Contact forces on a line: energy bounds for AABB and AAABB with masses 6 : 1

Particles on a continuous line, at zero total momentum, have H = Σpᵢ²/2mᵢ − Σgᵢⱼ δ(xᵢ − xⱼ), with ħ = 1, masses m_A = 6 and m_B = 1, and couplings g_AA = 1, g_AB = 1 and g_BB = 2. Like particles are bosons. Bound the bottom E of the spectrum of AABB and AAABB, and test its stability.

Bounds given as decimals are rounded outwards (lower ones down, upper ones up), and decimal values of ε down. Percentages come from the printed numbers.

Pairs. If the kinetic energy is shared out as Σaᵢⱼpᵢⱼ², with pᵢⱼ conjugate to xᵢ − xⱼ, each attractive pair contributes at least −g²/4a. With μ the reduced mass, the naive a = 1/[2μ(N − 1)], for N particles, drops the pairs' overall motion, and Hall and Post's a = (mᵢ + mⱼ)/(2μΣm) does not. Their optimized version also mixes spectators' momenta into each pᵢⱼ (particles are numbered alphabetically). Percentages are gaps to the best upper bound, relative to its size.
For AABB, the attractive pairs AA, AB and BB get a = (1/18, 7/36, 1/3) and E ≥ −9/2 + 4 × (−9/7) − 3 = −177/14 (86%), or a = (1/7, 7/24, 1/7) and E ≥ −7/4 + 4 × (−6/7) − 7 = −341/28 (79%). With p₁₂ = (p₁ − p₂)/2, p₁₃ = (p₁ − p₃)/2 + (13/40)p₂ + (1/5)p₄ and p₃₄ = (p₃ − p₄)/2, the shares can be a = (0.13843, 0.23045, 0.54831), rounded down, and E ≥ −7.970 (17%).
For AAABB, the attractive pairs AA, AB and BB get a = (1/24, 7/48, 1/4) and E ≥ 3 × (−6) + 6 × (−12/7) − 4 = −226/7 (110%), or a = (1/10, 49/240, 1/10) and E ≥ 3 × (−5/2) + 6 × (−60/49) − 10 = −2435/98 (62%). With p₁₂ = (p₁ − p₂)/2, p₁₄ = (p₁ − p₄)/2 + (1/3)(p₂ + p₃) + (1/4)p₅ and p₄₅ = (p₄ − p₅)/2, the shares can be a = (0.09812, 0.1753, 0.4083), rounded down, and E ≥ −18.65 (21%).

Orderings. Cut space into the orderings of the particles, and split each contact's g into shares y and y′ for the two orderings that meet there. In one ordering, give the particles numbers u that step up by y from left to right. Completing the squares |∂ᵢΨ + 2mᵢuᵢΨ|², with Σmu shifted to 0, absorbs those shares and leaves the energy ε = −2[Σmu² − (Σmu)²/Σm], so E ≥ min ε. One choice is y = g/2. Another is Barta's, 2mᵢuᵢ = −∂ᵢ ln ψ for ψ = exp(−Σκᵢⱼ|xᵢ − xⱼ|) with κ = μg, and then ε is ψ's local energy. Mirror images are counted together.
For AABB, κ = 3 (AA), 6/7 (AB) and 1 (BB).
ordering | ε for y = g/2 | 2mu from ψ | its ε
AABB | −55/7 | −33/7, 9/7, 5/7, 19/7 | −83/14
ABAB | −55/7 | −33/7, −1, 3, 19/7 | −95/14
ABBA | −25 | −33/7, −1, 1, 33/7 | −461/98
BAAB | −15/4 | −19/7, −3, 3, 19/7 | −869/98
Halving is limited by ABBA, where u = (0, 1/2, 3/2, 2) and E ≥ −2[53/2 − 14²/14] = −25 (268%). Barta's choice is limited by BAAB, and gives E ≥ −869/98 (31%).
For AAABB, κ = 3 (AA), 6/7 (AB) and 1 (BB).
ordering | ε for y = g/2 | 2mu from ψ | its ε
AAABB | −151/10 | −54/7, −12/7, 30/7, 11/7, 25/7 | −703/49
AABAB | −35/2 | −54/7, −12/7, −1/7, 6, 25/7 | −715/49
AABBA | −439/10 | −54/7, −12/7, −1/7, 13/7, 54/7 | −583/49
ABAAB | −135/8 | −54/7, −13/7, 0, 6, 25/7 | −787/49
ABABA | −25 | −54/7, −13/7, 0, 13/7, 54/7 | −655/49
BAAAB | −10 | −25/7, −6, 0, 6, 25/7 | −919/49
Halving is limited by AABBA, where u = (0, 1/2, 1, 2, 5/2) and E ≥ −2[44 − 21²/20] = −439/10 (186%). Barta's choice is limited by BAAAB, and gives E ≥ −919/49 (22%).

Best shares. Maximizing min ε, with y + y′ ≥ g at each contact, is a convex problem, whose solution is rounded here. The last column compares its multipliers with the orderings' probabilities in the best one-term trial state, each rounded so that they add up to 1. For AABB:
ordering | y | ε | probability
AABB | 0.5, 0.374, 1 | −6.832 | 0.396 / 0.420
ABAB | 0.095, 0.626, 1.007 | −6.827 | 0.256 / 0.261
ABBA | −0.007, 1, −0.007 | −6.834 | 0.056 / 0.068
BAAB | 0.905, 0.5, 0.905 | −6.837 | 0.292 / 0.251
So E ≥ −6.837, and with six decimals in y, E ≥ −6.832 (0.68%, 0.06 s).
For AAABB:
ordering | y | ε | probability
AAABB | 0.5, 0.5, 0.53, 1 | −15.43 | 0.311 / 0.325
AABAB | 0.5, 0.255, 0.47, 1.175 | −15.43 | 0.171 / 0.176
AABBA | 0.5, 0.152, 1, −0.175 | −15.42 | 0.064 / 0.075
ABAAB | −0.035, 0.745, 0.5, 1.124 | −15.42 | 0.179 / 0.177
ABABA | −0.124, 0.848, 0.848, −0.124 | −15.46 | 0.034 / 0.038
BAAAB | 1.035, 0.5, 0.5, 1.035 | −15.43 | 0.241 / 0.209
So E ≥ −15.46, and with six decimals in y, E ≥ −15.427 (0.38%, 0.03 s).

Upper bounds. The state exp(−Σ c × gap between neighbours) is continuous if each rate c depends only on the two groups that the gap separates, and an ordering then has weight Π1/c, as does its mirror image.
For AABB, ψ has c = 33/7 (A|ABB), 19/7 (B|AAB), 24/7 (AA|BB) and 40/7 (AB|AB), and the weighted mean of its ε gives E ≤ −6.728. Rates (5, 2.6, 3.6, 5.8) give −6.765, and a sum of six such terms gives −6.786 (1.0 s).
For AAABB, ψ has c = 54/7 (A|AABB), 25/7 (B|AAAB), 66/7 (AA|ABB), 67/7 (AB|AAB) and 36/7 (BB|AAA), and the weighted mean of its ε gives E ≤ −15.28. Rates (8, 3.4, 9.7, 9.6, 5.2) give −15.343, and a sum of six such terms gives −15.368 (2.1 s).

Result. The same method bounds the fragments, whose energies are the break-up thresholds. For AABB, −6.832 ≤ E ≤ −6.786. The thresholds obey E(AAB) ≥ −2.987, E(ABB) ≥ −2.506, E(BB) + E(AA) ≥ −2.500 and E(AB) + E(AB) ≥ −0.858, so AABB is stable by at least 3.7. For AAABB, −15.427 ≤ E ≤ −15.368. The thresholds obey E(AAAB) ≥ −9.171, E(AAA) + E(BB) ≥ −7.000, E(AABB) ≥ −6.832 and E(ABB) + E(AA) ≥ −4.006, and the rest are no lower than the last, so AAABB is stable by at least 6.1.